Lowest level of a quantum-well structure with 250 meV barriers

In this cross-section the outer rectangles reach to infinity. The inner columns are 8, 6 and 5 nm wide, and the inner rows, from the top, 4, 8 and 6 nm high.

  1    2    3    4    5
  6    7   [8]  [9]  10
 11  [12] [13] [14]  15
[16] [17] [18] [19]  20
 21   22   23  [24]  25

Brackets mark the well material, with V = 0 and effective mass m = 0.067. Elsewhere V = 250 meV and m = 0.092. Bound the lowest level E of −∇·c∇ + V in the plane, where c = (38.1/m) meV·nm², and its binding energy below the continuum of the quantum wells. Where is the coarse lower bound's slack?

Bounds, including those on the binding energy, are rounded outwards (lower ones down, upper ones up). Gaps and binding energies come from the printed bounds.

In meV and nm, c = 568.7 in the well and 414.1 outside. Motion along any one column or row costs at least that line's one-dimensional lowest level ε.

line | well widths | ε ≥
column 1, 6, 11, 16, 21 | 6 nm | 61
column 2, 7, 12, 17, 22 | 14 nm | 18.2
column 3, 8, 13, 18, 23 | 18 nm | 12
column 4, 9, 14, 19, 24 | unbounded | 0
column 5, 10, 15, 20, 25 | no well | 250
row 1, 2, 3, 4, 5 | no well | 250
row 6, 7, 8, 9, 10 | 11 nm | 26.4
row 11, 12, 13, 14, 15 | 19 nm | 11
row 16, 17, 18, 19, 20 | unbounded | 0
row 21, 22, 23, 24, 25 | 5 nm | 75.8

The outermost lines put the continuum's edge between 61.0678 and 61.0679. With ε as the potential along the other axis, and the smaller c throughout, the adiabatic bound is E ≥ 19.6 by columns and 16.4 by rows. Hard walls around a 19×14 nm rectangle give E ≤ 568.7×557π²/70756 ≤ 44.2, already a bound state.

Hersch's method gives each shared border its own number p, and adds p∫ψ² over that border to the energy on one side and −p∫ψ² on the other, which changes nothing in total. Each rectangle then separates into intervals with these Robin coefficients at their ends (c∂ψ/∂n + pψ = 0), and E is at least the lowest rectangle's level. The table gives each interval's two coefficients and its ground state, with rounded constants and coordinates measured within the rectangle, and adds up the exact levels, each rounded down.

rectangle | x ends: ground state | y ends: ground state | level ≥
1 | (open, −72): exp(0.174x) | (−296, open): exp(−0.715y) | 250 − 12.6 − 211.6 = 25.8
2 | (72, −230): cosh(0.555x + 0.32) | (−200, open): exp(−0.483y) | 250 − 127.8 − 96.6 = 25.6
3 | (230, 36): sin(0.248x + 0.42) | (−322, open): exp(−0.778y) | 250 + 25.4 − 250.4 = 25.0
4 | (−36, 216): sin(0.154(5−x) + 0.29) | (−312, open): exp(−0.753y) | 250 + 9.8 − 235.1 = 24.7
5 | (−216, open): exp(−0.522x) | (−216, open): exp(−0.522y) | 250 − 112.7 − 112.7 = 24.6
6 | (open, −216): exp(0.522x) | (−216, 296): sinh(0.519(4−y) + 0.92) | 250 − 112.7 − 111.6 = 25.7
7 | (216, −156): sinh(0.376x + 0.91) | (−262, 200): cosh(0.634(4−y) + 1.0) | 250 − 58.7 − 166.4 = 24.9
8 | (156, 50): cos(0.215x − 0.91) | (−102, 322): sinh(0.0566(4−y) + 0.10) | 26.3 − 1.9 = 24.4
9 | (−50, 310): sin(0.156(5−x) + 0.28) | (−76, 312): sin(0.139(4−y) + 0.25) | 13.7 + 11.0 = 24.7
10 | (−310, open): exp(−0.749x) | (−56, 216): sin(0.131(4−y) + 0.25) | 250 − 232.1 + 7.0 = 24.9
11 | (open, −272): exp(0.657x) | (−138, 216): sinh(0.333(8−y) + 0.75) | 250 − 178.7 − 45.8 = 25.5
12 | (272, −28): sin(0.117x + 0.24) | (16, 262): sin(0.172(8−y) + 0.36) | 7.7 + 16.8 = 24.5
13 | (28, 50): cos(0.145x − 0.33) | (26, 102): cos(0.148y − 0.30) | 11.9 + 12.4 = 24.3
14 | (−50, 310): sin(0.156(5−x) + 0.28) | (28, 76): cos(0.139y − 0.34) | 13.7 + 10.9 = 24.6
15 | (−310, open): exp(−0.749x) | (20, 56): cos(0.139y − 0.34) | 250 − 232.1 + 7.9 = 25.8
16 | (open, −116): exp(0.204x) | (298, 138): sin(0.292y + 0.51) | −23.7 + 48.6 = 24.9
17 | (116, −18): sin(0.101x + 0.46) | (310, −16): sin(0.182y + 0.32) | 5.7 + 18.9 = 24.6
18 | (18, 42): cos(0.128x − 0.24) | (284, −26): sin(0.164y + 0.32) | 9.2 + 15.2 = 24.4
19 | (−42, 308): sin(0.171(5−x) + 0.31) | (130, −28): sin(0.117y + 0.47) | 16.7 + 7.7 = 24.4
20 | (−308, open): exp(−0.744x) | (68, −20): sin(0.0959y + 0.53) | 250 − 229.1 + 3.8 = 24.7
21 | (open, −68): exp(0.164x) | (open, −298): exp(0.720y) | 250 − 11.2 − 214.5 = 24.3
22 | (68, 24): cos(0.150x − 0.83) | (open, −310): exp(0.749y) | 250 + 9.3 − 232.1 = 27.2
23 | (−24, −100): cosh(0.272x − 0.22) | (open, −284): exp(0.686y) | 250 − 30.6 − 194.8 = 24.6
24 | (100, 296): sin(0.310(5−x) + 0.54) | (open, −130): exp(0.229y) | 54.6 − 29.8 = 24.8
25 | (−296, open): exp(−0.715x) | (open, −68): exp(0.164y) | 250 − 211.6 − 11.2 = 27.2

Hence E ≥ 24.3, set by rectangles 13 and 21. Subdividing tightens this. Each row below uses the optimal p on its grid for the lower bound, and Rayleigh–Ritz with piecewise biquadratic functions for the upper one. Those end in exponential tails.

parts per inner side | per open side | numbers p | lower | upper | gap/binding | time
1 | 1 | 40 | 24.56 | 26.28 | 4.8% | 9 ms
2 | 2 | 180 | 24.87 | 25.16 | 0.81% | 30 ms
4 | 4 | 760 | 24.999 | 25.063 | 0.18% | 80 ms
8 | 8 | 3120 | 25.039 | 25.056 | 0.047% | 0.4 s
16 | 17 | 13284 | 25.0505 | 25.0545 | 0.011% | 2.6 s

It binds by 36.0133 to 36.0174 meV (the table divides by the first), where the adiabatic bound allows 41.5 and the certificate 36.8.

With undivided rectangles, the best p makes all 25 levels equal, and their Lagrange multipliers act as probabilities. On the best trial state the 25 inequalities have a total slack of 25.0545 − 24.56 ≈ 0.49. The shares, uncertified, are:

rectangle | multiplier | trial probability | slack
13 | 30.3% | 30.6% | 14.5%
12 | 19.5% | 19.3% | 16.3%
18 | 14.1% | 14.7% | 2.2%
17 | 12.0% | 11.6% | 8.2%
14 | 10.3% | 10.7% | 0.9%
19 | 5.0% | 5.2% | 4.2%
8 | 3.4% | 3.1% | 6.0%
9 | 1.6% | 1.5% | 0.3%
16 | 1.3% | 0.8% | 5.3%
24 | 0.7% | 0.5% | 4.8%
7 | 0.4% | 0.4% | 15.6%
23 | 0.3% | 0.4% | 8.2%
11 | 0.2% | 0.3% | 12.1%
22 | 0.2% | 0.2% | 0.8%
the other eleven together | 0.7% | 0.7% | 0.6%